A particle in a polyomino of 17 squares

· · · A B C ·
· · · · D E ·
· F G H I J ·
K L M · N O P
· Q · · · · ·

A to Q are unit squares. Bound the lowest eigenvalue λ of the continuum −∇² in the lettered region, with ψ = 0 on its walls. Which shared edges matter most to the lower bound?

Bounds are rounded outwards (lower ones down, upper ones up). Gaps and losses come from the printed bounds.

Enlarging the region lowers λ, so the enclosing 7×5 box gives λ ≥ π²(1/49 + 1/25) ≥ 0.5962. Rounding it into a disc of the same area 17 also lowers it (Faber–Krahn), so λ ≥ 2.4048²π/17 ≥ 1.068. Along a wall-to-wall chord of length ℓ, the kinetic energy is at least π²/ℓ² per unit probability. Summed over the axis-parallel chords through a point, 1/ℓ² is 1/25 + 1/16 = 41/400 in I and J; 1/25 + 1/9 = 34/225 in F; 1/16 + 1/9 = 25/144 in B, C, N and O; 1/9 + 1/9 = 2/9 in L; 1/25 + 1/4 = 29/100 in G; 1/16 + 1/4 = 5/16 in D and E; and no less in A, H, K, M, P and Q. So λ ≥ 41π²/400 ≥ 1.011.

The inscribed 2×4 rectangle BCDEIJNO gives λ ≤ 5π²/16 ≤ 3.085. A better trial state mixes the normalized ground states of four rectangles, each extended by zero: u₁ on BCDEIJNO (2×4, level 3.085), u₂ on FGHIJ (5×1, level 10.27), u₃ on ABC (3×1, level 10.97) and u₄ on NOP (3×1, level 10.97). Where they overlap, (∫uᵢuⱼ, ∫∇uᵢ·∇uⱼ) is (0.264, 0.268) for u₁u₂; (0.194, 0.334) for u₁u₃ and u₁u₄. These are rounded to the safe side, and ψ = 25u₁ + 2u₂ + u₃ + u₄ has ∫ψ² ≥ 676.8 and ∫|∇ψ|² ≤ 2051.345, so λ ≤ 3.031.

Hersch's method gives each shared edge its own number p, and adds p∫ψ² over that edge to the energy on one side and −p∫ψ² on the other, which changes nothing in total. Each square then separates into intervals with these Robin coefficients at their ends (∞ at walls), and λ is at least the lowest square's level. The table gives each interval's two coefficients and its ground state, with rounded constants and coordinates measured within the square, and adds up the exact levels, each rounded down.

square | x ends: ground state | y ends: ground state | level ≥
A | (∞, −2.7): sinh(2.67x) | (∞, ∞): sin(πy) | −7.153 + 9.869 = 2.716
B | (2.7, 0.06): sin(1.20x + 0.42) | (−0.54, ∞): sin(1.12(1−y)) | 1.444 + 1.259 = 2.703
C | (−0.06, ∞): sin(1.53(1−x)) | (−0.88, ∞): sin(0.593(1−y)) | 2.345 + 0.351 = 2.696
D | (∞, 0.17): sin(1.67x) | (−0.41, 0.54): sinh(0.296(1−y) + 0.62) | 2.795 − 0.088 = 2.707
E | (−0.17, ∞): sin(1.45(1−x)) | (−0.07, 0.88): cos(0.764y + 0.091) | 2.115 + 0.584 = 2.699
F | (∞, −0.45): sin(1.22x) | (−0.55, ∞): sin(1.11(1−y)) | 1.479 + 1.234 = 2.713
G | (0.45, −1.19): cosh(1.28x + 0.37) | (1.18, ∞): sin(2.09(1−y)) | −1.643 + 4.349 = 2.706
H | (1.19, −2.66): cosh(2.67x + 0.48) | (∞, ∞): sin(πy) | −7.128 + 9.869 = 2.741
I | (2.66, 0.09): sin(1.22x + 0.43) | (1.02, 0.41): cos(1.10y − 0.75) | 1.478 + 1.215 = 2.693
J | (−0.09, ∞): sin(1.51(1−x)) | (0.4, 0.07): cos(0.655y − 0.55) | 2.284 + 0.428 = 2.712
K | (∞, −2.7): sinh(2.67x) | (∞, ∞): sin(πy) | −7.153 + 9.869 = 2.716
L | (2.7, −0.43): sin(0.787x + 0.28) | (2.7, 0.55): sin(1.44y + 0.49) | 0.619 + 2.084 = 2.703
M | (0.43, ∞): sin(1.80(1−x)) | (∞, −1.18): sinh(0.748y) | 3.256 − 0.560 = 2.696
N | (∞, 0.15): sin(1.66x) | (∞, −1.02): sinh(0.245y) | 2.758 − 0.061 = 2.697
O | (−0.15, 2.7): sin(1.06(1−x) + 0.37) | (∞, −0.4): sin(1.26y) | 1.116 + 1.598 = 2.714
P | (−2.7, ∞): sinh(2.67(1−x)) | (∞, ∞): sin(πy) | −7.153 + 9.869 = 2.716
Q | (∞, ∞): sin(πx) | (∞, −2.7): sinh(2.67y) | 9.869 − 7.153 = 2.716

Hence λ ≥ 2.693, set by I. Subdividing tightens this. Each row below uses the optimal p on its grid for the lower bound, and Rayleigh–Ritz with piecewise biquadratic functions for the upper one. Graded parts grow as 1:3:5:… from both ends.

parts per side | numbers p | functions | lower | upper | gap/upper | time
1 | 20 | 41 | 2.703 | 2.877 | 6.0% | 6 ms
2 equal | 108 | 217 | 2.743 | 2.846 | 3.6% | 20 ms
4 equal | 488 | 977 | 2.786 | 2.837 | 1.8% | 50 ms
8 equal | 2064 | 4129 | 2.810 | 2.833 | 0.81% | 0.2 s
8 graded | 2064 | 4129 | 2.820 | 2.831 | 0.39% | 0.2 s
16 graded | 8480 | 16961 | 2.8272 | 2.8303 | 0.11% | 1.1 s

The certificate's 2.693 closes 92% of the gap between Faber–Krahn's 1.068 and the upper bound 2.8303.

The undivided squares give 2.703 with optimal p. Here one edge at a time is held at p = 0, a plain Neumann cut, and the others are re-optimized.

edge | size of its best p | λ ≥ | loss
H–I | 2.67 | 2.208 | 0.495
I–N | 1.02 | 2.481 | 0.222
O–P | 2.70 | 2.591 | 0.112
A–B | 2.70 | 2.616 | 0.087
D–I | 0.41 | 2.617 | 0.086
C–E | 0.88 | 2.622 | 0.081
B–D | 0.54 | 2.659 | 0.044
J–O | 0.40 | 2.668 | 0.035
D–E | 0.17 | 2.687 | 0.016
I–J | 0.09 | 2.697 | 0.006
N–O | 0.15 | 2.700 | 0.003
E–J | 0.07 | 2.702 | 0.001
G–H | 1.19 | 2.702 | 0.001
G–M | 1.18 | 2.703 | <0.001

No other edge costs more than the last row. The largest p, 2.70 at A–B (tied with three others), isn't the most needed: its two squares hold 4.4% of the best trial state, and those of H–I hold 26%.